Error bounds on the electron repulsion of phosphaethyne

Phosphaethyne, HCP, is linear, in the order H–C–P along z. It has C–H = 1.08 Å and C–P = 1.54 Å. Ĥ is the Coulomb Hamiltonian of 10 electrons (12 more are frozen) in 9 orbitals: 5σ² 6σ² 7σ² 2π⁴ of Hartree–Fock (RHF) in cc-pVDZ, and the 4 virtual combinations closest to the STO-3G space. Its rounded integrals define a finite-basis problem, not the continuum one. Energies are in mEh, with totals counted from E(RHF) = −379.127 Eh. The Fock levels are 5σ −966 (52% on C), 6σ −725 (48% on C), 7σ −489 (79% on P), 2π −380 (51% on C), 3π 210 (51% on P), 8σ 475 (40% on C) and 9σ 814 (43% on C). Percentages are uncertified weights of orbitals on atoms and, below, of vectors in excitations i → a of the RHF determinant (only the largest are listed).

ψ is the lowest of 1436 ¹A₁ states (in C₂v), and A is the electron repulsion, Σ1/r_ij over pairs of the 10 active electrons (in Eh). Operators are projected on these states. Enclose ⟨A⟩ in ψ from the means E, a and standard deviations σ, Δ of Ĥ, A in trial states φ: configuration interaction with at most a given number of unpaired electrons, the seniority. A sharp floor under the second level may be used. Bounds are rounded outwards. Widths are taken from the printed bounds; other table entries, intermediate steps and diagnostics use unrounded values.

As an exception, ratios quoted in the text come from the printed numbers. Bounds on sin θ are rounded up, and the worst-case cos θ down.

On the ¹A₁ states, verified factorizations give A₋ = 14.47 ≤ A ≤ A₊ = 23.92. The determinant's Δ² = 1.18² is 26% 2π → 3π, 21% 6σ → 8σ and 21% 7σ → 9σ, and its σ² = 432² is 32% 2π² → 3π², 10% 5σ 2π → 3π 8σ and 9.1% 7σ 2π → 3π 9σ. The second ¹A₁ level (96% 2π → 3π), rounded down, is β = 174. A verified Cholesky factorization of Ĥ − β plus a rank-one term proves that only ψ lies below it (this step needs the whole matrix, and is not timed below).

Write ψ = φ cos θ + χ sin θ, with χ ⊥ φ. Any admixture of levels above β adds to the spread of φ's energy, so (Temple, Eckart) tan θ ≤ σ/(β − E), which for seniority 4 is 58.48/(174 + 120.7): at worst, sin θ = 0.1947 and cos θ = 0.9808. If B ⪰ 0 has mean b in φ, Cauchy–Schwarz gives ⟨B⟩ ≥ ⟨ψ|B|φ⟩²/b ≥ (b cos θ − Δ sin θ)²/b for a positive bracket (Weinhold). Here a = 16.206 and Δ = 0.9330. For B = A − 14.47 the bracket is 1.736×0.9808 − 0.9330×0.1947 = 1.521, so ⟨A⟩ ≥ 14.47 + 1.521²/1.736 ≈ 15.80. For B = 23.92 − A the bracket is 7.714×0.9808 − 0.9330×0.1947 = 7.384, so ⟨A⟩ ≤ 23.92 − 7.384²/7.714 ≈ 16.9.

The same steps for each trial state, with the milliseconds taken to find it, give:
φ | dimension | ms | E | σ | a | Δ | sin θ ≤ | lower | upper
RHF | 1 | <0.1 | 0.0 | 432 | 16.375 | 1.18 | 0.928 | A₋ | 23.53
seniority 0 | 126 | 0.7 | −57.4 | 317 | 16.301 | 1.07 | 0.808 | 14.49 | 22.20
seniority 2 | 546 | 15 | −66.6 | 284 | 16.284 | 1.04 | 0.763 | 14.54 | 21.68
seniority 4 | 1066 | 100 | −120.7 | 58.5 | 16.206 | 0.933 | 0.195 | 15.80 | 16.85
seniority 6 | 1366 | 210 | −121.4 | 35.8 | 16.204 | 0.930 | 0.121 | 15.96 | 16.54

Every interval contains the RHF value, 16.375, so the direction of the correlation shift is not decided. The width at seniority 6 is 3.4 times 0.172, the distance from RHF's 16.375 to the uncertified true 16.203.

Diagonalization (uncertified) gives E₀ = −121.81 and ⟨A⟩ = 16.2025, and locates the slack. For some of the trial states, the table compares the bound on sin θ that an exact E₀ would allow with the true value, and then shows what the error χ is made of and how much it changes ⟨A⟩:
φ | E − E₀ | Eckart's √((E − E₀)/(β − E₀)) | true sin θ | χ | unsigned cosine of χ and (A − a)φ | linear term, sin 2θ ⟨χ, Aφ⟩ | ⟨A⟩ − a
seniority 4 | 1.2 | 0.063 | 0.021 | 73% quadruples | 0.087 | −0.0034 | −0.0031
seniority 6 | 0.44 | 0.039 | 0.013 | 96% quadruples | 0.057 | −0.0013 | −0.0012

At seniority 6, the bound on sin θ is 9.3 times the truth: it allows for an error only 296 above E₀, while the root-mean-square excitation is 2830. For seniority 6, (A − a)φ is 81% singles and χ mainly quadruples, and taking the two as parallel overstates the linear term 18-fold.

With seniority 6's sin θ ≤ 0.121, other observables are bounded too:
observable | range | RHF | a | Δ | lower | upper
C–P midpoint density, the density of all electrons halfway between those nuclei (in a₀⁻³) | [0.004, 0.254] | 0.228 | 0.226 | 0.0550 | 0.210 | 0.239
kinetic energy, ½Σp² over the 10 active electrons (in Eh) | [13.2, 25.5] | 14.14 | 14.35 | 1.23 | 14.05 | 14.81

Varying C–P, with new orbitals, seniority 6 gives:
C–P | β − E | σ | sin θ ≤ | range | a | Δ | lower | upper
1.30 Å | 387 | 25.9 | 0.0667 | [15.15, 24.52] | 17.27 | 1.06 | 17.11 | 17.44
1.54 Å | 295 | 35.8 | 0.121 | [14.47, 23.92] | 16.20 | 0.930 | 15.96 | 16.54
1.80 Å | 225 | 40.6 | 0.178 | [13.84, 23.41] | 15.26 | 0.832 | 14.94 | 15.81
2.10 Å | 167 | 35.3 | 0.207 | [13.23, 23.07] | 14.42 | 0.755 | 14.08 | 15.09
2.50 Å | 104 | 38.9 | 0.350 | [12.5, 23.1] | 13.6 | 0.689 | 13.0 | 15.3

So ⟨A⟩ falls at each step up to 1.80 Å.